Bounds on the magnetization curve of the mixed-spin (1/2, 1) Heisenberg antiferromagnet on a bond-depleted square lattice, J = (1/3, 1, 1)

Spins 1/2 (A sites) and 1 (B sites) sit on an infinite square lattice with 1/6 of its bonds removed. Its 2D cell has three sites (A1, A2, B), and A1(1,0) is A1 shifted by (1,0) cells. Each cell's five bonds form three symmetry classes:
class 1, J₁ = 1/3: A1–A1(1,0), A2–A2(1,0) (making chains)
class 2, J₂ = 1: A1–A2(0,1) (making dimers)
class 3, J₃ = 1: A1–B, A2–B (making three-site paths)
H = Σ J Sᵢ·Sⱼ − h Σ Sᶻᵢ counts each bond once, with ħ = 1. Bound the ground-state energy per site e at every h ≥ 0, and the field h* at which all spins become polarized.

Decimal bounds and ranges are rounded outwards (lower ends down, upper ends up). Gaps and the trial energy's size come from the rounded bounds.

Let c₁, c₂, c₃ be the mean of ⟨S·S⟩ over each class, and m that of ⟨Sᶻ⟩, which by site letter is m = (2/3)m(A) + (1/3)m(B). Then e = (2/9)c₁ + (1/3)c₂ + (2/3)c₃ − hm. A piece with total spin T has Tᶻ ≤ T, so any rising line under its levels, plotted against T, is an operator inequality in Tᶻ. Averaged over the piece's symmetry copies, it holds for these means in any state. S₁, S₂, … are a piece's spins as listed, and a sum of spins shares its letter with its quantum number.

The bond A1–A1(1,0) has levels −3/4, 1/4 at T = 0, 1, so c₁ ≥ max[−3/4, 2m(A) − 3/4].
The bond A1–A2(0,1) likewise gives c₂ ≥ max[−3/4, 2m(A) − 3/4].
The bond A1–B has levels −1, 1/2 at T = 1/2, 3/2, so c₃ ≥ max[−1, (3/2)m(A) + (3/2)m(B) − 7/4].
(a) On the three-arm star {A1, A1(1,0), A2(0,1), B}, K = S₂+S₃+S₄ and T = S₁+K give S₁·K = (1/2)T(T+1) − (1/2)K(K+1) − 3/8. Its lowest level for each T is −1, −3/2, 1 at T = 1/2, 3/2, 5/2, and Tᶻ averages to 3m(A) + m(B). So
  c₁ + c₂ + c₃ ≥ max[−3/2, (15/2)m(A) + (5/2)m(B) − 21/4].
(b) On the two-arm star {B, A1, A2}, K = S₂+S₃ and T = S₁+K give S₁·K = (1/2)T(T+1) − (1/2)K(K+1) − 1. Its lowest level for each T is −2, −1, 1 at T = 0, 1, 2, and Tᶻ averages to 2m(A) + m(B). So
  2c₃ ≥ max[−2, 2m(A) + m(B) − 2, 4m(A) + 2m(B) − 3].
(c) On the square {A1, A2(1,1), A1(1,0), A2(0,1)} (opposite corners first), K = S₁+S₂, L = S₃+S₄ and T = K+L give K·L = (1/2)T(T+1) − (1/2)L(L+1) − (1/2)K(K+1). Its lowest level for each T is −2, −1, 1 at T = 0, 1, 2, and Tᶻ averages to 4m(A). So
  2c₁ + 2c₂ ≥ max[−2, 4m(A) − 2, 8m(A) − 3].
(d) On the two-arm star {A1, A2(0,1), B}, K = S₂+S₃ and T = S₁+K give S₁·K = (1/2)T(T+1) − (1/2)K(K+1) − 3/8. Its lowest level for each T is −3/4, −5/4, 3/4 at T = 0, 1, 2, and Tᶻ averages to 2m(A) + m(B). So
  c₂ + c₃ ≥ max[−5/4, 4m(A) + 2m(B) − 13/4].

Minimizing e under these, with c₁ ≤ 1/4, c₂ ≤ 1/4, c₃ ≤ 1/2, |m(A)| ≤ 1/2 and |m(B)| ≤ 1, gives a broken line:
h | optimal c₁, c₂, c₃ | optimal m(A), m(B) | e ≥
0 to 1/2 | −1/4, −1/4, −1 | −1/2, 1 | −29/36
1/2 to 7/3 | −1/4, −29/44, −13/22 | 1/22, 8/11 | −265/396 − (3/11)h
7/3 to 8/3 | −1/4, −5/12, −1/2 | 1/6, 2/3 | −19/36 − (1/3)h
8/3 to 3 | −1/4, −1/4, −1/4 | 1/4, 3/4 | −11/36 − (5/12)h
3 to 19/6 | −1/4, −1/4, 1/8 | 1/4, 1 | −1/18 − (1/2)h
above 19/6 | 1/4, 1/4, 1/2 | 1/2, 1 | 17/36 − (2/3)h
As e is concave in h, and its slope is at least −2/3, only the corners need proof, each by a positive combination of the inequalities. For example:
  h = 0: e = (1/3)c₃ + (2/9)(c₁ + c₂ + c₃) + (1/9)(c₂ + c₃) ≥ −1/3 − 1/3 − 5/36 = −29/36
  h = 8/3: e = (1/9)(c₂ − 2m(A)) + (2/9)(2c₃ − 3m(A) − 3m(B)) + (2/9)(c₃ − 2m(A) − m(B)) + (2/9)(c₁ + c₂ − 2m(A)) ≥ −1/12 − 7/9 − 1/3 − 2/9 = −17/12
  h = 19/6: e = (1/18)(−m(B)) + (2/9)(c₁ − 2m(A)) + (1/3)(c₂ − 2m(A)) + (1/3)(2c₃ − 3m(A) − 3m(B)) ≥ −1/18 − 1/6 − 1/4 − 7/6 = −59/36

Trial states give upper bounds. In the cone state the spins have azimuth 0° at A1, 0° at A2, 180° at B, advancing by 180° and 180° per cell along the axes, and one polar angle θ. So e ≤ −(17/36) sin²θ + (17/36) cos²θ − (2/3)h cos θ, which is least at cos θ = (6/17)h, up to 1.
State 1 has each class-2 bond at its lowest level with T = Tᶻ = 0, and the other spins up: c₁ = 0, c₂ = −3/4, c₃ = 0 and m = 1/3, so e ≤ −1/4 − (1/3)h.
State 2 has all spins up: c₁ = 1/4, c₂ = 1/4, c₃ = 1/2 and m = 2/3, so e ≤ 17/36 − (2/3)h.

The pieces are added one at a time below. Gaps are relative to 0.472, the size of the trial energy at h = 0. The last column is what the inequalities allow once e is at most the trial energy, before that is rounded.
h | e ≥ from bonds | with (a) | with (b) | with (c) | with (d) | e ≤ | gap | m over its saturated value
0 | −1.084 | −0.862 | −0.862 | −0.862 | −0.806 | −0.472 (cone) | 71% | ≤ 0.54
0.5 | −1.167 | −0.945 | −0.862 | −0.862 | −0.806 | −0.501 (cone) | 65% | ≤ 0.64
1 | −1.250 | −1.056 | −0.945 | −0.945 | −0.942 | −0.589 (cone) | 75% | ≤ 0.73
1.5 | −1.334 | −1.181 | −1.096 | −1.079 | −1.079 | −0.750 (state 1) | 70% | ≤ 0.80
2 | −1.417 | −1.306 | −1.253 | −1.215 | −1.215 | −0.942 (cone) | 58% | 0.13 to 0.90
2.5 | −1.500 | −1.431 | −1.411 | −1.362 | −1.362 | −1.207 (cone) | 33% | 0.30 to 0.98
3 | −1.584 | −1.579 | −1.579 | −1.556 | −1.556 | −1.527 (state 2) | 6.1% | 0.50 to 1.00

Above h = 19/6 the lower bound equals the polarized state's energy, so h* ≤ 19/6. The cone is lower than that state up to h = 17/6. Small tilts εu, with u = 2, 2, −1 on A1, A2, B and reversed with each step along the first or second axis, do better. As Σ(uᵢ − uⱼ)² is 32, 16 and 18 by class, they change a cell's energy by ε²/2 times hΣSᵢuᵢ² − ΣJSᵢSⱼ(uᵢ − uⱼ)² = 5h − 47/3, which is negative for h < 47/15. So 3.133 ≤ h* ≤ 3.167.